Lowest level of a quantum-well structure with 500 meV barriers

In this cross-section the outer rectangles reach to infinity. The inner columns are 6, 3 and 6 nm wide, and the inner rows, from the top, 8 and 4 nm high.

  1    2    3    4    5
  6   [7]   8   [9]  10
 11  [12] [13] [14]  15
 16   17  [18]  19   20

Brackets mark the well material, with V = 0 and effective mass m = 0.04. Elsewhere V = 500 meV and m = 0.08. Bound the lowest level E of −∇·c∇ + V in the plane, where c = (38.1/m) meV·nm², and its binding energy below the continuum of the quantum wells. Then bound the probabilities of some well-occupied rectangles.

Bounds, including those on the binding energy and probabilities, are rounded outwards (lower ones down, upper ones up). Gaps, binding energies and the probabilities' ranges come from the printed bounds.

In meV and nm, c = 952.5 in the well and 476.3 outside. Motion along any one column or row costs at least that line's one-dimensional lowest level ε.

line | well widths | ε ≥
column 1, 6, 11, 16 | no well | 500
column 2, 7, 12, 17 | 12 nm | 37.3
column 3, 8, 13, 18 | unbounded | 0
column 4, 9, 14, 19 | 12 nm | 37.3
column 5, 10, 15, 20 | no well | 500
row 1, 2, 3, 4, 5 | no well | 500
row 6, 7, 8, 9, 10 | 6 nm and 6 nm | 94.1
row 11, 12, 13, 14, 15 | 15 nm | 26.3
row 16, 17, 18, 19, 20 | 3 nm | 207

The outermost lines put the continuum's edge between 207.035 and 207.036. With ε as the potential along the other axis, and the smaller c throughout, the adiabatic bound is E ≥ 39.3 by columns and 84.8 by rows. Hard walls around a 6×12 nm rectangle give E ≤ 952.5×5π²/144 ≤ 326.5, too high to show binding.

Hersch's method gives each shared border its own number p, and adds p∫ψ² over that border to the energy on one side and −p∫ψ² on the other, which changes nothing in total. Each rectangle then separates into intervals with these Robin coefficients at their ends (c∂ψ/∂n + pψ = 0), and E is at least the lowest rectangle's level. The table gives each interval's two coefficients and its ground state, with rounded constants and coordinates measured within the rectangle, and adds up the exact levels, each rounded down.

rectangle | x ends: ground state | y ends: ground state | level ≥
1 | (open, −300): exp(0.630x) | (−315, open): exp(−0.661y) | 500 − 189.0 − 208.4 = 102.6
2 | (300, 365): sin(0.363(6−x) + 0.44) | (−465, open): exp(−0.976y) | 500 + 62.6 − 454.1 = 108.5
3 | (−365, −365): cosh(0.883x − 1.3) | (−110, open): exp(−0.231y) | 500 − 371.4 − 25.5 = 103.1
4 | (365, 300): sin(0.363x + 0.44) | (−465, open): exp(−0.976y) | 500 + 62.6 − 454.1 = 108.5
5 | (−300, open): exp(−0.630x) | (−315, open): exp(−0.661y) | 500 − 189.0 − 208.4 = 102.6
6 | (open, −440): exp(0.924x) | (20, 315): sin(0.189(8−y) + 0.28) | 500 − 406.6 + 16.9 = 110.3
7 | (440, 320): sin(0.304x + 0.58) | (−40, 465): sin(0.124(8−y) + 0.25) | 88.0 + 14.7 = 102.7
8 | (−320, −320): cosh(0.804x − 1.2) | (−205, 110): cosh(0.431(8−y) + 0.60) | 500 − 308.0 − 88.4 = 103.6
9 | (320, 440): sin(0.304(6−x) + 0.58) | (−40, 465): sin(0.124(8−y) + 0.25) | 88.0 + 14.7 = 102.7
10 | (−440, open): exp(−0.924x) | (20, 315): sin(0.189(8−y) + 0.28) | 500 − 406.6 + 16.9 = 110.3
11 | (open, −455): exp(0.955x) | (415, −20): sin(0.278y + 0.31) | 500 − 434.7 + 36.8 = 102.1
12 | (455, −15): sin(0.186x + 0.37) | (345, 40): cos(0.271y − 0.93) | 32.9 + 69.8 = 102.7
13 | (15, 15): cos(0.102x − 0.15) | (220, 205): cos(0.311y − 0.64) | 9.9 + 92.1 = 102.0
14 | (−15, 455): sin(0.186(6−x) + 0.37) | (345, 40): cos(0.271y − 0.93) | 32.9 + 69.8 = 102.7
15 | (−455, open): exp(−0.955x) | (415, −20): sin(0.278y + 0.31) | 500 − 434.7 + 36.8 = 102.1
16 | (open, −120): exp(0.252x) | (open, −415): exp(0.871y) | 500 − 30.3 − 361.7 = 108.0
17 | (120, −265): cosh(0.557x + 0.49) | (open, −345): exp(0.724y) | 500 − 147.8 − 250.0 = 102.2
18 | (265, 265): cos(0.403x − 0.60) | (open, −220): exp(0.231y) | 154.6 − 50.9 = 103.7
19 | (−265, 120): cosh(0.557(6−x) + 0.49) | (open, −345): exp(0.724y) | 500 − 147.8 − 250.0 = 102.2
20 | (−120, open): exp(−0.252x) | (open, −415): exp(0.871y) | 500 − 30.3 − 361.7 = 108.0

Hence E ≥ 102.0, set by rectangle 13. Subdividing tightens this. Each row below uses the optimal p on its grid for the lower bound, and Rayleigh–Ritz with piecewise biquadratic functions for the upper one. Those end in exponential tails.

parts per inner side | per open side | numbers p | lower | upper | gap/binding | time
1 | 1 | 31 | 102.8 | 114.3 | 12% | 9 ms
2 | 2 | 142 | 106.0 | 109.0 | 3.0% | 30 ms
4 | 4 | 604 | 107.54 | 108.37 | 0.84% | 70 ms
8 | 8 | 2488 | 108.06 | 108.28 | 0.22% | 0.5 s
16 | 17 | 10676 | 108.208 | 108.263 | 0.056% | 2.4 s

It binds by 98.772 to 98.828 meV (the table divides by the first), where the adiabatic bound allows 122.3 and the certificate 105.1.

Add a potential ±v where the ground state has probability P. As a trial state it gives E(±v) ≤ E ± vP, so with E ≤ 108.263, Hersch's lower bounds on E(+v) and E(−v) confine P.

place | v | E(+v) ≥ | E(−v) ≥ | proved range of P | best trial state
7 | 5 | 109.081 | 106.894 | 16.3% to 27.4% | 21.9%
12 | 5 | 108.849 | 107.222 | 11.7% to 20.9% | 16.3%
13 | 5 | 108.637 | 107.467 | 7.4% to 16.0% | 11.6%
8 | 5 | 108.246 | 107.871 | at most 7.9% | 3.8%
the barrier | 5 | 108.503 | 107.613 | 4.8% to 13.0% | 8.9%